Order of two Bloch levels at Γ in a tetragonal lattice with space group P4̄

A particle in the infinite continuum has H = −∇² + V, with

V = −0.3 C₁ − 0.2 C₂ + 0.2 C₃ + 0.4 C₄
C₁ = cos z
C₂ = cos x + cos y
C₃ = cos x sin z − cos y sin z
C₄ = sin x sin y sin z

The coordinates are the phases bᵢ·r of the cell's reciprocal basis, so ∇² = ∂x² + ∂y² + 0.75∂z², with energies in units of ħ²b₁²/2m. Reciprocal vectors G = (h, j, l) have integer entries, and |G|² = h² + j² + 0.75l².

At Bloch vector k = (0, 0, 0), sector A is even under (x, y, z) → (−y, x, −z). Sector B is odd under (−y, x, −z). Bound their lowest levels, E_A and E_B, and Δ = E_B − E_A.

Bounds are rounded outwards (lower ones down, upper ones up). Percentages and bounds on Δ come from the printed numbers.

Term by term V ≥ −(0.3×1 + 0.2×2 + 0.2×2 + 0.4×1) = −1.5, and subdividing the cell proves V ≥ v = −0.701.

Sector A has symmetrized waves of kinetic energy 0, 0.75, 1, …, of which nine are needed.

function | kinetic energy t | mean square
f₁ = 1 | 0 | 1
f₂ = cos z | 0.75 | 1/2
f₃ = cos x + cos y | 1 | 1
f₄ = cos x cos z + cos y cos z | 1.75 | 1/2
f₅ = cos x sin z − cos y sin z | 1.75 | 1/2
f₆ = sin x sin y sin z | 2.75 | 1/8
f₇ = cos 2z | 3 | 1/2
f₈ = cos x sin 2z − cos y sin 2z | 4 | 1/2
f₉ = sin x sin y sin 2z | 5 | 1/8

C₁f₁ = f₂
C₂f₁ = f₃
C₃f₁ = f₅
C₄f₁ = f₆
Vf₁ = −0.3 f₂ − 0.2 f₃ + 0.2 f₅ + 0.4 f₆
C₁f₂ = (1/2) f₁ + (1/2) f₇
C₂f₂ = f₄
C₃f₂ = (1/2) f₈
C₄f₂ = (1/2) f₉
Vf₂ = −0.15 f₁ − 0.2 f₄ − 0.15 f₇ + 0.1 f₈ + 0.2 f₉

So f₁ has energy θ = 0, and squared couplings (after normalization) w₂ = 0.3²/2 = 0.045, w₃ = 0.2² = 0.04, w₅ = 0.2²/2 = 0.02 and w₆ = 0.4²/8 = 0.02. Orthogonal to f₁ and f₂, H ≥ t + v ≥ 1 − 0.701 = 0.299. So E = −0.164 is a lower bound if the Schur complement of H − E on f₁ and f₂ is nonnegative. Each other function lowers that by at most the product of its couplings over t + v − E, which leaves [[a, b], [b, c]], with
a = 0.164 − 0.04/0.463 − 0.02/1.213 − 0.02/2.213 ≥ 0.052
c = 0.457 − 0.02/1.213 − 0.01125/2.463 − 0.005/3.463 − 0.005/4.463 ≥ 0.4333
b = −0.15
As a > 0 and ac ≥ b², E_A ≥ −0.164. From above, f₁ + u f₂ has energy (−0.3 u + 0.375 u²)/(1 + 0.5 u²), and u = 0.37 gives E_A ≤ −0.055.

Sector B starts at t = 0.75, 1, 1.75, …, of which 13 are needed.

function | t | mean square
g₁ = sin z | 0.75 | 1/2
g₂ = cos x − cos y | 1 | 1
g₃ = cos x cos z − cos y cos z | 1.75 | 1/2
g₄ = cos x sin z + cos y sin z | 1.75 | 1/2
g₅ = sin x sin y | 2 | 1/4
g₆ = cos x cos y sin z | 2.75 | 1/8
g₇ = sin 2z | 3 | 1/2
g₈ = cos 2x − cos 2y | 4 | 1
g₉ = cos x cos 2z − cos y cos 2z | 4 | 1/2
g₁₀ = cos 2x sin z + cos 2y sin z | 4.75 | 1/2
g₁₁ = sin x sin y cos 2z | 5 | 1/8
g₁₂ = cos(2x + y) sin z + cos(x − 2y) sin z | 5.75 | 1/2
g₁₃ = cos(2x − y) sin z + cos(x + 2y) sin z | 5.75 | 1/2

C₁g₁ = (1/2) g₇
C₂g₁ = g₄
C₃g₁ = (1/2) g₂ − (1/2) g₉
C₄g₁ = (1/2) g₅ − (1/2) g₁₁
Vg₁ = 0.1 g₂ − 0.2 g₄ + 0.2 g₅ − 0.15 g₇ − 0.1 g₉ − 0.2 g₁₁
C₁g₂ = g₃
C₂g₂ = (1/2) g₈
C₃g₂ = g₁ − 2 g₆ + (1/2) g₁₀
C₄g₂ = −(1/4) g₁₂ + (1/4) g₁₃
Vg₂ = 0.2 g₁ − 0.3 g₃ − 0.4 g₆ − 0.1 g₈ + 0.1 g₁₀ − 0.1 g₁₂ + 0.1 g₁₃

Here θ = 0.75, and w₂ = 0.1²×2 = 0.02, w₄ = 0.2² = 0.04, w₅ = 0.2²/2 = 0.02, w₇ = 0.15² = 0.0225, w₉ = 0.1² = 0.01 and w₁₁ = 0.2²/4 = 0.01. Keeping g₁ and g₂, with E = 0.56 below 1.75 − 0.701:
a = 0.19 − 0.04/0.489 − 0.02/0.739 − 0.0225/1.739 − 0.01/2.739 − 0.01/3.739 ≥ 0.0618
c = 0.88 − 0.09/0.489 − 0.04/1.489 − 0.02/2.739 − 0.01/3.489 − 0.02/4.489 ≥ 0.6544
b = 0.2
As a > 0 and ac ≥ b², E_B ≥ 0.56. From above, g₁ + u g₂ has energy (0.75 + 0.4 u + 2 u²)/(1 + 2 u²), and u = −0.32 gives E_B ≤ 0.687.

So far 0.615 ≤ Δ ≤ 0.851, which already puts A lower. Now let P project on a sector's n functions of least kinetic energy, listed above or not. Ritz's upper bound ignores the rest. Schur's lower bound keeps the couplings to them, but lowers V to −0.701 among them. Aronszajn's lowers W = V + 0.701 ≥ 0 to WP(PWP)⁻¹PW, and also bounds the second level, which Temple's inequality needs.

sector | n | Ritz (upper) | Schur | Aronszajn | Temple | (upper − best lower)/splitting | time
A | 1 | 0.00 | −0.25 | −0.21 | −0.82 | 29% | 4 ms
A | 3 | −0.090 | −0.123 | −0.120 | −0.151 | 4.1% | 4 ms
A | 8 | −0.1107 | −0.1120 | −0.1120 | −0.1160 | 0.18% | 4 ms
A | 18 | −0.11166 | −0.11181 | −0.11181 | −0.11254 | 0.020% | 5 ms
A | 41 | −0.11178970 | −0.11179053 | −0.11179053 | −0.11179992 | 0.00011% | 8 ms
B | 1 | 0.75 | 0.25 | 0.28 | no bound | 64% | 4 ms
B | 4 | 0.650 | 0.606 | 0.609 | 0.466 | 5.6% | 4 ms
B | 11 | 0.6252 | 0.6218 | 0.6219 | 0.5892 | 0.45% | 5 ms
B | 26 | 0.622425 | 0.622362 | 0.622363 | 0.621205 | 0.0084% | 7 ms
B | 63 | 0.62236848 | 0.62236832 | 0.62236832 | 0.62236260 | 2.2×10⁻⁵% | 15 ms

Hence 0.73415802 ≤ Δ ≤ 0.73415901, and A is lower. Among all the levels at this k (uncertified), E_A is band 1 and E_B is band 2.

First-order perturbation theory gives Δ = 0.75. Second order gives 0 − 0.045/0.75 − 0.04/1 − 0.02/1.75 − 0.02/2.75 ≈ −0.1187 for A, which is provably too low, by about 0.94% of |Δ|. For B it gives 0.75 − 0.02/0.25 − 0.04/1 − 0.02/1.25 − 0.0225/2.25 − 0.01/3.25 − 0.01/4.25 ≈ 0.5986, which is provably too low, by about 3.2% of |Δ|.

Against E_A ≈ −0.111790, at n = 8 the Ritz value, −0.110759, is 0.001031 too high and the Schur bound, −0.111985, is 0.000195 too low. The omitted part of the state has mean kinetic energy 4.1 and mean potential −0.06 (uncertified), where the bound assumes −0.701. Giving every omitted function the least of their kinetic energies, 3, makes the Schur bound −0.112651, which multiplies its error by 4.4. Using the floor −1.5 instead makes the Schur bound −0.112368, which multiplies its error by 3.0.